Five strictly correlated electrons in a Gaussian cloud

In continuous three-dimensional space, five electrons have a density ρ ∝ exp(−r²). Pairs at distance d repel with w = 1/√(d² + 0.25). V is the least mean repulsion of any plan, a joint distribution of the 5 positions with density ρ.

Bounds on V are rounded outwards (lower ones down, upper ones up), and percentages come from the printed numbers.

A first bound uses only ∫r²ρ = 5·1.5 = 7.5. As Σ_{i<j} d² = 5Σ|r_i|² − |Σr_i|², the mean d² of the 10 pairs is at most (1/2)·7.5 = 3.75, and since w is falling and convex in d², V is at least 10 times w at that d²: V ≥ 5.00.

Upper bounds. The mean number N(r) within r is 1, 2, … at r = 0.709, 0.967, 1.21, 1.52. Cut ρ into 2000 thin shells of equal weight, deal them into 400 equally likely configurations, optimize each one's angles and rotate it at random. Placing electrons at N(r) = t, 1 + t, 2 + t, … for 0 < t < 1 gives V ≤ 5.58413, the zigzag t, 2 − t, 2 + t, 4 − t, 4 + t gives 5.54896, and annealing the deal gives 5.54279 (4 s).

Lower bounds. Suppose w ≥ g = u(r) + u(r′) + Σ_{l≤L} K_l(r, r′) P_l(cos θ) at all radii and mutual angles θ, where each kernel K_l is positive semidefinite. Summed over all pairs and self-pairs, its term is a sum of squared multipole moments, which average at least those of ρ (zero for l > 0). So V ≥ 4∫ρu + ½∬ρρK₀ − ½Σ∫ρK_l(r, r). A semidefinite program finds g in 18 radial splines, and interval arithmetic checks it everywhere, lowering it slightly where needed. Gaps to the best plan are relative to its repulsion:
L | unknowns | V ≥ | gap | time | g at r = r′ = 1.1
0 | 171 | 4.59667 | 17% | 6 s | 0.443
1 | 342 | 5.51751 | 0.46% | 6 s | 0.603 + 0.201 cos θ
2 | 513 | 5.54148 | 0.024% | 8 s | 0.635 + 0.244 cos θ + 0.052 P₂
3 | 684 | 5.54151 | 0.023% | 9 s | 0.635 + 0.244 cos θ + 0.052 P₂
4 | 855 | 5.54152 | 0.023% | 11 s | 0.635 + 0.244 cos θ + 0.052 P₂
Terms of g under 0.0005 in size are left out.

So 5.54152 ≤ V ≤ 5.54279. What follows is uncertified.

The bound's derivative approximates the Kantorovich potential v = δV/δρ; a trap −v would balance the repulsion. The last three columns are averages over the best plan, for an electron at r and for the count within r:
r | N(r) | ρ | v − v(2) | outward force | distance to nearest neighbour | count's variance
0.39 | 0.20 | 0.77 | 1.46 | 0.70 | 1.3 | 0.16
0.58 | 0.60 | 0.64 | 1.30 | 0.91 | 1.3 | 0.24
0.73 | 1.07 | 0.53 | 1.16 | 1.0 | 1.3 | 0.26
0.86 | 1.56 | 0.43 | 1.02 | 1.0 | 1.3 | 0.43
0.97 | 2.01 | 0.35 | 0.911 | 1.0 | 1.3 | 0.52
1.1 | 2.55 | 0.27 | 0.777 | 1.0 | 1.3 | 0.43
1.2 | 2.95 | 0.21 | 0.675 | 1.0 | 1.4 | 0.25
1.3 | 3.32 | 0.17 | 0.577 | 0.98 | 1.4 | 0.25
1.5 | 3.94 | 0.095 | 0.390 | 0.90 | 1.5 | 0.11
1.7 | 4.39 | 0.050 | 0.221 | 0.81 | 1.6 | 0.24
2 | 4.77 | 0.016 | 0 | 0.68 | 1.9 | 0.18

How closely the rounded series for g follow w at r = r′ = 1.1:
θ | w | L = 1 | L = 2 | L = 4
15° | 1.734 | 0.797 | 0.917 | 0.917
30° | 1.320 | 0.777 | 0.879 | 0.879
45° | 1.021 | 0.745 | 0.821 | 0.821
60° | 0.828 | 0.704 | 0.751 | 0.751
75° | 0.700 | 0.655 | 0.677 | 0.677
90° | 0.612 | 0.603 | 0.609 | 0.609
105° | 0.551 | 0.551 | 0.551 | 0.551
120° | 0.508 | 0.503 | 0.507 | 0.507
150° | 0.458 | 0.429 | 0.456 | 0.456
180° | 0.443 | 0.402 | 0.443 | 0.443

Each program's dual is a relaxed pair distribution. In any plan 5 + 2⟨Σ_{i<j} P_l(cos θ)⟩ is a mean square, but these distributions need to keep it nonnegative only for l ≤ L:
l | L = 1 | L = 2 | L = 4 | plan
1 | 0.1 | 0.2 | 0.2 | 0.2
2 | −2.6 | 0.4 | 0.4 | 0.5
3 | 11 | 6 | 6 | 7
4 | 8 | 10 | 9 | 7
5 | −0.004 | 0.3 | 0.7 | 3
6 | 5 | 7 | 7 | 5

Some of the plan's configurations, as radii and angles from the outermost, with their repulsion before rounding:
1.8 at 0°, 1.3 at 130°, 1.1 at 107°, 1.1 at 105°, 0.31 at 41°: repulsion 5.52
1.6 at 0°, 1.5 at 149°, 1.0 at 101°, 0.95 at 97°, 0.45 at 73°: repulsion 5.59
1.7 at 0°, 1.3 at 128°, 1.2 at 119°, 0.75 at 87°, 0.54 at 77°: repulsion 5.61
2.0 at 0°, 1.3 at 164°, 0.91 at 92°, 0.88 at 90°, 0.62 at 72°: repulsion 5.53
1.6 at 0°, 1.5 at 138°, 1.2 at 112°, 0.68 at 87°, 0.61 at 84°: repulsion 5.62